Freezing one spin at a time: a lower bound for acenaphthylene in the Hubbard model

The molecule is C₁₂H₈, with the SMILES C1=Cc2cccc3cccc1c23. Its 12 carbons, numbered in that order, have one π orbital each, and the 14 bonds are 1–2–…–12, 1–11, 3–12 and 7–12. The Hamiltonian is H = −t Σ hᵢⱼ + U Σ nᵢ↑nᵢ↓, where hᵢⱼ = Σσ (c†ᵢσ cⱼσ + h.c.) hops along a bond. Here t = 1 and U = 4, so energies are in units of t.

We bound E₀, the lowest energy of this finite lattice model with 12 π electrons, from below using only 12×12 matrices.

Bounds are rounded outwards (lower ones down, upper ones up), unless marked “about”. Gaps and percentages come from the printed numbers.

The Hückel levels are −2.471, −1.688, −1.683, −1, −0.831, −0.638, 0.285, 1, 1.310, 1.432, 1.919 and 2.364, so 12 free electrons close a shell below a gap of 0.923. Minimizing the one-body part and the interaction separately gives about −16.62. From above, the best determinant found, which breaks spin symmetry with |n↑ − n↓| up to 0.84, gives −6.118 and a Lanczos vector of spin 0 over 853,776 determinants gives E₀ ≤ −7.776, a correlation energy of 1.658.

Every multiplet has a state with six electrons of each spin. Write H = H↑ + H↓, where H↑ has the up spins' one-body terms and half of the interaction. The down electrons don't move in H↑ (a Falicov–Kimball model), so its minimum is found by freezing them on six atoms, raising those by 2, and filling the lowest six levels. H↓ has the same minimum. There are 924 patterns, in 472 symmetry classes, and all were bounded in interval arithmetic in 0.04 s. These are the lowest eight and the highest two. A bond is cut if just one of its ends holds a frozen electron.

frozen on | equivalent patterns | bonds cut | moving electrons there | energy ≥
{1, 4, 6, 8, 10, 12} | 2 | 13 | 1.20 | −4.4111
{1, 3, 5, 7, 9, 11} | 2 | 13 | 1.15 | −4.3410
{1, 3, 5, 7, 8, 10} | 2 | 12 | 1.23 | −4.2976
{1, 3, 5, 7, 9, 10} | 2 | 12 | 1.22 | −4.2554
{1, 3, 5, 8, 10, 12} | 2 | 12 | 1.22 | −4.2530
{1, 3, 6, 8, 10, 12} | 2 | 12 | 1.23 | −4.2235
{1, 3, 4, 6, 8, 10} | 2 | 11 | 1.32 | −4.1938
{1, 4, 5, 8, 10, 12} | 2 | 11 | 1.31 | −4.1442
{1, 2, 3, 7, 11, 12} | 1 | 4 | 1.99 | −3.1506
{1, 2, 3, 4, 11, 12} | 2 | 3 | 1.85 | −3.1344

With {1, 4, 6, 8, 10, 12} frozen, the filled levels are −1.776, −1.129, −0.946, −0.440, −0.414 and 0.294, and the next is 2.093. No pattern cuts more than its 13 bonds. Before rounding, the filled levels add up to the table's first energy, so E₀ ≥ 2×(−4.4111) = −8.8222. That closes 88% of the distance from −16.62 to the upper bound and leaves 63% of the correlation energy.

Nothing yet makes the frozen and the moving electrons share one density, as the two spins do at Sᶻ = 0 in any multiplet. Adding Σ wᵢ(nᵢ↑ − nᵢ↓) to H↑ and subtracting it from H↓ leaves H unchanged, and keeps the halves mirror images. A moving electron now pays wᵢ and a frozen one −wᵢ. The table gives mean densities per spin and atom for the pattern above, each rounded on its own, and tuned values of w, with w₁ = 0.

equivalent atoms | frozen | moving | trial state | w
1, 2 | 1/2 | 0.53 | 0.51 | 0
3, 11 | 0 | 0.78 | 0.50 | −0.15
4, 10 | 1 | 0.19 | 0.49 | −0.22
5, 9 | 0 | 0.81 | 0.50 | −0.16
6, 8 | 1 | 0.18 | 0.50 | −0.16
7 | 0 | 0.78 | 0.50 | −0.1
12 | 1 | 0.24 | 0.51 | 0.01

lowest patterns now | bonds cut | filled levels' sum ≥ | Σw over the pattern | energy ≥
{1, 3, 5, 7, 9, 11} | 13 | −5.0955 | −0.72 | −4.3755
{1, 4, 6, 8, 10, 12} | 13 | −5.1217 | −0.75 | −4.3717
{1, 2, 5, 7, 9, 12} | 10 | −4.7724 | −0.41 | −4.3624
{1, 3, 5, 8, 10, 12} | 12 | −5.0202 | −0.68 | −4.3402
{1, 3, 5, 7, 9, 12} | 11 | −4.8956 | −0.56 | −4.3356
{1, 3, 6, 8, 10, 12} | 12 | −4.9898 | −0.68 | −4.3098

So E₀ ≥ 2×(−4.3755) = −8.7510, and the gap shrinks by 7%, to 59% of the correlation energy. For other U and electron numbers N the same steps give:

U | N | a lowest pattern at w = 0 | bonds cut | E₀ ≥ | with tuned w | E₀ ≤ (determinant)
−4 | 12 | {1, 3, 5, 7, 9, 11} | 13 | −32.823 | −32.750 | −30.158
0.5 | 12 | {1, 4, 6, 7, 8, 10} | 9 | −15.240 | −15.194 | −15.113
2 | 12 | {1, 4, 6, 8, 10, 12} | 13 | −11.860 | −11.746 | −10.601
8 | 12 | {1, 4, 6, 8, 10, 12} | 13 | −5.586 | −5.575 | −3.197
16 | 12 | {1, 4, 6, 8, 10, 12} | 13 | −3.101 | −3.101 | −1.618
4 | 10 | {1, 2, 4, 6, 8} | 8 | −10.878 | −10.539 | −7.898
4 | 14 | {3, 5, 6, 7, 9, 11, 12} | 8 | −3.118 | −2.693 | −0.176